Ground state of 3 logarithmic charges on the interval (−2, 3) beside 3 fixed charges

3 classical unit charges move on the interval (−2, 3), with the pair energy −ln|x − x′|. Each also has the energy U(x) = −2 ln|x + 2| − 3 ln|x| − 3 ln|x − 3|, from a charge 2 fixed at −2, a charge 3 fixed at 0 and a charge 3 fixed at 3. Find the lowest energy E₀, and how many charges lie on each side of 0.

Bounds, including the cost of any other n, are rounded outwards (lower ones down, upper ones up). Gaps come from the printed bounds.

With the order fixed, and the number n of charges left of 0, every term is convex, so the energy lies above its tangent plane and a stationary point is that sector's minimum. Following Stieltjes, let y = Π(x − x_i). The force on x_i from the other mobile charges is y″/(2y′), and must equal U′ = −2/(x + 2) − 3/x − 3/(x − 3). So (x³ − x² − 6x)y″ + (16x² − 6x − 36)y′ vanishes at all 3 zeros of y, and is a multiple of y. The leading power fixes the factor as 54x + λ, with λ still free.

Moving 54xy to the left leaves a tridiagonal eigenvalue problem for λ:
1 ↦ −54x
x ↦ −38x² − 6x − 36
x² ↦ −20x³ − 14x² − 84x
x³ ↦ −24x³ − 144x²
The leading minors of λ minus this matrix, by the three-term recursion, are
λ
λ² + 6λ − 1944
λ³ + 20λ² − 5052λ − 27216
λ⁴ + 44λ³ − 7452λ² − 165744λ + 4945536

The last has 4 real roots. Each gives a y with a different n, as isolating its zeros in interval arithmetic shows, so every sector is covered. Σx and E use the unrounded zeros.
λ | Σx | zeros | n | E, at least
−97.627 | −3.681 | −1.666, −1.255, −0.761 | 3 | −10.2851
−38.412 | −0.721 | −1.576, −1.042, 1.898 | 2 | −15.0700
17.753 | 2.088 | −1.418, 1.369, 2.136 | 1 | −15.966775
74.286 | 4.914 | 0.98, 1.656, 2.279 | 0 | −13.0196
Each sector attains its E, so −15.966775 ≤ E₀ ≤ −15.966774, with n = 1. Any other n costs at least 0.89 more. For n = 1, y ≈ x³ − 2.088x² − 2.045x + 4.147.

Cluster bounds, for comparison. Averaging over all subsets of m charges, E is 6/(m(m − 1)) times the mean energy of a subset in the weaker field tU, with t = (m − 1)/2. The same equation gives a subset's minimum. The last column is the gap per pair, relative to the unit coupling.
m | t | best positions | minimum | factor | lower bound | gap
2 | 1/2 | −1.413, 1.891 | −5.87732 | 3 | −17.632 | 56%